The order of the low levels of Li₂He⁶⁺ (equilateral triangle, R = 1.5 bohr)

Two electrons move in the continuum around fixed nuclei: Li(1), Li(2) and He form an equilateral triangle of side R, where R = 1.5. In atomic units Ĥ = h₁ + h₂ + 1/r₁₂, with h = −∇²/2 − 3/r_Li(1) − 3/r_Li(2) − 2/r_He. Energies omit the nuclear repulsion, 2·6/1.5 + 9/1.5 = 14. The point group is C2v, with Li(1) at (0, 0.75, −0.32), Li(2) at (0, −0.75, −0.32) and He at (0, 0, 0.97). Levels are numbered 1¹A₁, 2¹A₁, … in each sector. How much of their order can be proved?

Bounds are rounded outwards (lower ones down, upper ones up). Gaps come from the printed numbers.

The states of h below −1.56 are counted by the eigenvalues above 1 of its Birman–Schwinger kernel. Expanding that in 1950 Sturmians, with a bound on the rest, shows that eigenvalue number 29 is at most 0.967, so there are only 28: 12×a₁ + 7×b₂ + 6×b₁ + 3×a₂. Gaussian orbitals |i⟩ approximate those, and 2×b₁ + 3×a₁ + 3×b₂ + a₂ more allow for correlation. Bounds on their residuals prove h ≥ Σ eᵢ|i⟩⟨i| − 1.56(1 − P), where P projects on all 37. These are the main ones used below, with their radius about the centre of charge, their mean inverse distance from each kind of centre (which shows where they sit) and their e:

orbital | √⟨r²⟩ | ⟨1/r_Li(1)⟩ | ⟨1/r_He⟩ | e
1a₁ | 0.888 | 1.74 | 0.76 | −8.243
1b₂ | 0.977 | 1.94 | 0.67 | −7.519
2a₁ | 1.11 | 0.83 | 2.07 | −5.843
1b₁ | 1.28 | 0.83 | 0.72 | −4.331
3a₁ | 1.3 | 1.03 | 0.60 | −3.891
4a₁ | 1.6 | 0.77 | 0.73 | −3.647
2b₂ | 1.5 | 0.76 | 0.85 | −3.563

Without repulsion a configuration has its bare energy, the sum of its e. A state with an electron outside P is only known to lie above −8.243 − 1.56 = −9.803, a ceiling on every bound from these orbitals. Bazley's projection restores part of the repulsion: by Cauchy–Schwarz, 1/r₁₂ is at least the operator that is (Q r₁₂ Q)⁻¹ on a set Q of configurations and 0 elsewhere, so that replacement lowers every level. Here Q holds all 1369 products, and the true Ĥ in the same space gives upper bounds (28 s). Each gap is relative to the level's distance below the one-electron ion at −8.239.

level | leading configuration (uncertified) | its bare energy | lower | upper | gap
1¹A₁ | (1a₁)² 90% | −8.243 − 8.243 = −16.486 | −15.455 | −15.415 | 0.56%
1³B₂ | 1a₁ 1b₂ over 99% | −8.243 − 7.519 = −15.762 | −15.061 | −15.048 | 0.19%
1¹B₂ | 1a₁ 1b₂ 95% | −8.243 − 7.519 = −15.762 | −14.207 | −14.056 | 2.6%
2¹A₁ | (1b₂)² 75% | −7.519 − 7.519 = −15.038 | −13.817 | −13.713 | 1.9%
1³A₁ | 1a₁ 2a₁ over 99% | −8.243 − 5.843 = −14.086 | −13.382 | −13.356 | 0.51%
3¹A₁ | 1a₁ 2a₁ 82% | −8.243 − 5.843 = −14.086 | −13.204 | −13.109 | 2.0%
2³B₂ | 1b₂ 2a₁ over 99% | −7.519 − 5.843 = −13.362 | −12.677 | −12.652 | 0.57%
2¹B₂ | 1b₂ 2a₁ 94% | −7.519 − 5.843 = −13.362 | −12.588 | −12.532 | 1.3%
1³B₁ | 1a₁ 1b₁ 98% | −8.243 − 4.331 = −12.574 | −11.851 | −11.832 | 0.53%
1¹B₁ | 1a₁ 1b₁ 97% | −8.243 − 4.331 = −12.574 | −11.758 | −11.719 | 1.1%
2³A₁ | 1a₁ 3a₁ 97% | −8.243 − 3.891 = −12.134 | −11.369 | −11.342 | 0.87%
3³A₁ | 1a₁ 4a₁ 96% | −8.243 − 3.647 = −11.890 | −11.249 | −11.230 | 0.64%
4¹A₁ | 1a₁ 3a₁ 75% | −8.243 − 3.891 = −12.134 | −11.249 | −11.181 | 2.3%
3³B₂ | 1a₁ 2b₂ 96% | −8.243 − 3.563 = −11.806 | −11.176 | −11.152 | 0.82%
5¹A₁ | 1a₁ 4a₁ 73% | −8.243 − 3.647 = −11.890 | −11.172 | −11.126 | 1.6%
1¹A₂ | 1b₂ 1b₁ 84% | −7.519 − 4.331 = −11.850 | −11.146 | −11.128 | 0.62%
1³A₂ | 1b₂ 1b₁ 92% | −7.519 − 4.331 = −11.850 | −11.141 | −11.123 | 0.62%
3¹B₂ | 1a₁ 2b₂ 92% | −8.243 − 3.563 = −11.806 | −11.132 | −11.085 | 1.7%

The same calculation puts every other level at −10.869 or above, so exactly 10·1 + 8·3 = 34 states lie lower, counting each level's spin and spatial degeneracy. The proved order is 1¹A₁ < 1³B₂ < 1¹B₂ < 2¹A₁ < 1³A₁ < 3¹A₁ < 2³B₂ < 2¹B₂ < 1³B₁ < 1¹B₁ < 2³A₁ < {3³A₁, 4¹A₁} < {3³B₂, 5¹A₁, 1¹A₂, 1³A₂, 3¹B₂}, with chains of overlapping enclosures in braces. Within braces, 3³B₂ lies below 1¹A₂, 1³A₂ and 3¹B₂. Repulsion puts 3³B₂ below 1³A₂, although 1a₁ 2b₂ starts 0.044 above 1b₂ 1b₁.

Separate Temple–Lehmann bounds with correlated Gaussians narrow 1¹A₁ to [−15.418095, −15.4180510], 1³B₂ to [−15.0487000, −15.0486888], 1¹B₂ to [−14.0683912, −14.0683246], 2¹A₁ to [−13.72125, −13.72112] and 3¹A₁ to [−13.11935, −13.11913].

Where one configuration makes up at least half of both a triplet and a singlet of the same symmetry, the best of these enclosures test Hund's rule. The means are those of the pure configuration in each spin:

configuration | levels | ⟨r₁₂⟩ | ⟨1/r₁₂⟩ | singlet − triplet | lower level
1a₁ 1b₂ | 1³B₂, 1¹B₂ | 1.53, 0.739 | 0.716, 1.85 | [0.9802976, 0.9803754] | triplet
1a₁ 2a₁ | 1³A₁, 3¹A₁ | 1.53, 1.38 | 0.732, 0.924 | [0.23665, 0.26287] | triplet
1b₂ 2a₁ | 2³B₂, 2¹B₂ | 1.56, 1.50 | 0.712, 0.832 | [0.064, 0.145] | triplet
1a₁ 1b₁ | 1³B₁, 1¹B₁ | 1.51, 1.37 | 0.766, 0.922 | [0.074, 0.132] | triplet
1a₁ 3a₁ | 2³A₁, 4¹A₁ | 1.44, 1.36 | 0.828, 1.05 | [0.093, 0.188] | triplet
1a₁ 4a₁ | 3³A₁, 5¹A₁ | 1.71, 1.64 | 0.695, 0.834 | [0.058, 0.123] | triplet
1a₁ 2b₂ | 3³B₂, 3¹B₂ | 1.73, 1.70 | 0.684, 0.772 | [0.020, 0.091] | triplet
1b₂ 1b₁ | 1³A₂, 1¹A₂ | 1.50, 1.48 | 0.774, 0.844 | [−0.023, 0.013] | undecided